Anticommutators of three-fermion operators for the Hubbard model on an open chain of five sites

The number of electrons is free. H is the hopping below for each spin, plus U(n↑ − ½)(n↓ − ½) on each site. Enclose the lowest eigenvalue E₀ for
  (a) the hopping (−3c₁†c₂ − 2c₂†c₃ − 2c₃†c₄ − 3c₄†c₅ + h.c.), with U = 8, 24, 8, 24, 8 site by site
  (b) the hopping (−c₁†c₂ − 2c₂†c₃ − 2c₃†c₄ − c₄†c₅ + h.c.), with U = 24
  (c) the hopping (−4c₁†c₂ − c₂†c₃ − c₃†c₄ − 4c₄†c₅ + h.c.), with U = 32
  (d) the hopping (−3c₁†c₂ − 2c₂†c₃ − 2c₃†c₄ − 3c₄†c₅ + h.c.), with U = 16

Bounds are rounded outwards (lower ones down, upper ones up). Percentages come from the rounded numbers as printed.

(a) For the annihilator χ of one site and spin, let ζ = 2n − 1 for the opposite spin there. Let η be (U/8)ζχ plus each neighbour's annihilator times a share of that bond's hopping. Then η†η + ηη† is the number r², the sum of the squared coefficients. With A = rχ + η and B = rχ − η, A†A + BB† = 2r(r + K), where K is the site's shares of the bonds plus half its interaction. So K ≥ −r. Take
  at c₁, η = ζc₁ − (1/2)c₂, r² = 1 + 1/4 = 5/4
  at c₂, η = 3ζc₂ − (5/2)c₁ − (3/2)c₃, r² = 9 + 25/4 + 9/4 = 35/2
  at c₃, η = ζc₃ − (1/2)c₂ − (1/2)c₄, r² = 1 + 1/4 + 1/4 = 3/2
  at c₄, η = 3ζc₄ − (3/2)c₃ − (5/2)c₅, r² = 9 + 9/4 + 25/4 = 35/2
  at c₅, η = ζc₅ − (1/2)c₄, r² = 1 + 1/4 = 5/4
Each bond's two shares add up to its hopping, so H is the sum of the K over sites and spins, and E₀ ≥ −2(√5/2 + √70/2 + √6/2 + √70/2 + √5/2) = −2√5 − √6 − 2√70 ≥ −23.6549.

For an upper bound, use a product of dimers, between which hopping has mean 0. A dimer with hopping t and repulsions U and U′ has the ground-state energy −√(4t² + (U + U′)²/16), and a lone electron has −U/4. Take the dimers 1–2 and 4–5, and one electron on each remaining site. Then E₀ ≤ −√(36 + 64) − √(36 + 64) − 2 = −22.

Hence −23.6549 ≤ E₀ ≤ −22, a gap of 41% of the trial energy's depth below the level of separate atoms (at −18). Numerically (uncertified) E₀ ≈ −22.7586, so the lower bound has 54% of the slack.

(b) Take
  at c₁, η = 3ζc₁ − (1/2)c₂, r² = 9 + 1/4 = 37/4
  at c₂, η = 3ζc₂ − (1/2)c₁ − c₃, r² = 9 + 1/4 + 1 = 41/4
  at c₃, η = 3ζc₃ − c₂ − c₄, r² = 9 + 1 + 1 = 11
  at c₄, η = 3ζc₄ − c₃ − (1/2)c₅, r² = 9 + 1 + 1/4 = 41/4
  at c₅, η = 3ζc₅ − (1/2)c₄, r² = 9 + 1/4 = 37/4
So E₀ ≥ −2(√37/2 + √41/2 + √11 + √41/2 + √37/2) = −2√11 − 2√37 − 2√41 ≥ −31.6051.

Take the dimers 1–2 and 3–4, and one electron on each remaining site. Then E₀ ≤ −√(4 + 144) − √(16 + 144) − 6 = −6 − 4√10 − 2√37 ≤ −30.8146.

Hence −31.6051 ≤ E₀ ≤ −30.8146, a gap of 97% of the trial energy's depth below the level of separate atoms (at −30). Numerically E₀ ≈ −31.1785, so the lower bound has 54% of the slack.

(c) Take
  at c₁, η = 4ζc₁ − 2c₂, r² = 16 + 4 = 20
  at c₂, η = 4ζc₂ − 2c₁ − (1/2)c₃, r² = 16 + 4 + 1/4 = 81/4
  at c₃, η = 4ζc₃ − (1/2)c₂ − (1/2)c₄, r² = 16 + 1/4 + 1/4 = 33/2
  at c₄, η = 4ζc₄ − (1/2)c₃ − 2c₅, r² = 16 + 1/4 + 4 = 81/4
  at c₅, η = 4ζc₅ − 2c₄, r² = 16 + 4 = 20
So E₀ ≥ −2(2√5 + 9/2 + √66/2 + 9/2 + 2√5) = −18 − 8√5 − √66 ≥ −44.0126.

Take the dimers 1–2 and 4–5, and one electron on each remaining site. Then E₀ ≤ −√(64 + 256) − √(64 + 256) − 8 = −8 − 16√5 ≤ −43.7770.

Hence −44.0126 ≤ E₀ ≤ −43.7770, a gap of 6.2% of the trial energy's depth below the level of separate atoms (at −40). Numerically E₀ ≈ −43.8430, so the lower bound has 72% of the slack.

(d) Take
  at c₁, η = 2ζc₁ − (3/2)c₂, r² = 4 + 9/4 = 25/4
  at c₂, η = 2ζc₂ − (3/2)c₁ − c₃, r² = 4 + 9/4 + 1 = 29/4
  at c₃, η = 2ζc₃ − c₂ − c₄, r² = 4 + 1 + 1 = 6
  at c₄, η = 2ζc₄ − c₃ − (3/2)c₅, r² = 4 + 1 + 9/4 = 29/4
  at c₅, η = 2ζc₅ − (3/2)c₄, r² = 4 + 9/4 = 25/4
So E₀ ≥ −2(5/2 + √29/2 + √6 + √29/2 + 5/2) = −10 − 2√6 − 2√29 ≥ −25.6694.

Take the dimers 1–2 and 4–5, and one electron on each remaining site. Then E₀ ≤ −√(36 + 64) − √(36 + 64) − 4 = −24.

Hence −25.6694 ≤ E₀ ≤ −24, a gap of 42% of the trial energy's depth below the level of separate atoms (at −20). Numerically E₀ ≈ −24.6691, so the lower bound has 60% of the slack.